An electron and a repulsive charge in a spherical cavity with a Neumann wall: Temple and Lehmann bounds

In effective atomic units, H = −½∇² + 1/r acts in the 3D continuum region r < 5, with ∂ψ/∂r = 0 at r = 5. Enclose E, the lowest level with ℓ = 1. Levels are counted within that sector.

Bounds, including intermediate ones, are rounded outwards (lower ones down, upper ones up). Gaps and percentages come from the printed numbers.

If E < ρ ≤ E₂, the second level, then (H − E)(H − ρ) ≥ 0. That gives Temple's E ≥ ⟨H⟩ − variance/(ρ − ⟨H⟩) whenever ⟨H⟩ < ρ. Since 1/r ≥ 0.2, and the second level without it is at least 0.7057, E₂ ≥ 0.9057. Rounding down, take ρ = 0.9.

Put r = 5x and write the radial function as r f(x). On 0 < x < 1,
  Hf = [−x f″ − 4f′ + 10f]/(50x).
The measure is x⁴ dx, and f needs f′(1) = −f(1). The first three basis functions are
  f₁ = 2 − x,  Hf₁ = (12/25)/x − 1/5
  f₂ = 3x − 2x²,  Hf₂ = −(6/25)/x + 1 − (2/5)x
  f₃ = 4x² − 3x³,  Hf₃ = −4/5 + (47/25)x − (3/5)x²
i, j | ⟨fᵢ, fⱼ⟩ | ⟨fᵢ, Hfⱼ⟩ | ⟨Hfᵢ, Hfⱼ⟩
1, 1 | 29/105 | 73/750 | 23/625
1, 2 | 1/4 | 149/1750 | 107/3750
2, 2 | 29/126 | 69/875 | 356/13125
1, 3 | 19/84 | 3/40 | 3013/131250
2, 3 | 19/90 | 61/840 | 6637/262500
3, 3 | 97/495 | 73/1050 | 1403/52500

Alone, f₁ has ⟨H⟩ = 511/1450 ≈ 0.35241 and variance 0.009046. Subtracting 0.009046/0.5476 ≈ 0.01652 gives E ≥ 0.3358.
The 2×2 secular equation 70625ε² − 106520ε + 28188 = 0 has roots 0.34233 and 1.1660 (rounded up), so E ≤ 0.34233. Lehmann's vector, which maximizes the Temple bound, is near
  f = f₁ + 4f₂ = 2 + 11x − 8x²,
  Hf = −(12/25)/x + 19/5 − (8/5)x,
with ⟨H⟩ = 32133/93850 ≈ 0.342387 and variance 8.615e-5. Subtracting 8.615e-5/0.5576 ≈ 0.000155 gives E ≥ 0.342232.
The 3×3 secular equation 722500ε³ − 2754450ε² + 2762850ε − 651981 = 0 has roots 0.34232, 1.1234 and 2.3468 (rounded up), so E ≤ 0.34232. Lehmann's vector is near
  f = 3f₁ + 9f₂ + f₃ = 6 + 24x − 14x² − 3x³,
  Hf = −(18/25)/x + 38/5 − (43/25)x − (3/5)x²,
with ⟨H⟩ ≈ 0.3423521 and variance 6.373e-5. Subtracting 6.373e-5/0.5576 ≈ 0.0001143 gives E ≥ 0.342237.

More polynomials close the gap, which is given relative to Δ = E₂ − E ≈ 0.772:
functions | Ritz upper | Temple with Ritz's vector | Lehmann lower | gap/Δ | seconds
1 | 0.353 | 0.335 | 0.335 | 0.023 | 0.001
2 | 0.342323 | 0.342193 | 0.342232 | 1.2e-4 | 0.002
3 | 0.342316 | 0.342228 | 0.342243 | 9.5e-5 | 0.003
4 | 0.34230328 | 0.34230212 | 0.34230234 | 1.2e-6 | 0.004
6 | 0.3423031882 | 0.3423031866 | 0.3423031870 | 1.6e-9 | 0.008

The lower bound that each floor gives, with three functions (the last is min Hψ/ψ for a polynomial with one node):
floor | ρ | Lehmann
potential's minimum | 0.9057 | 0.3422443
local energy | 1.114 | 0.3422986
At ρ = 0.9, raising the lower bound from 0.342243 to 0.3423031870 closes 82% of the 3-function gap.

Local-energy bounds on the same level as the outer wall moves:
outer wall's r | lower | upper
3.5 | 0.54451 | 0.54452
4.5 | 0.39164 | 0.39165
5 | 0.34230 | 0.34231
6.5 | 0.24676 | 0.24677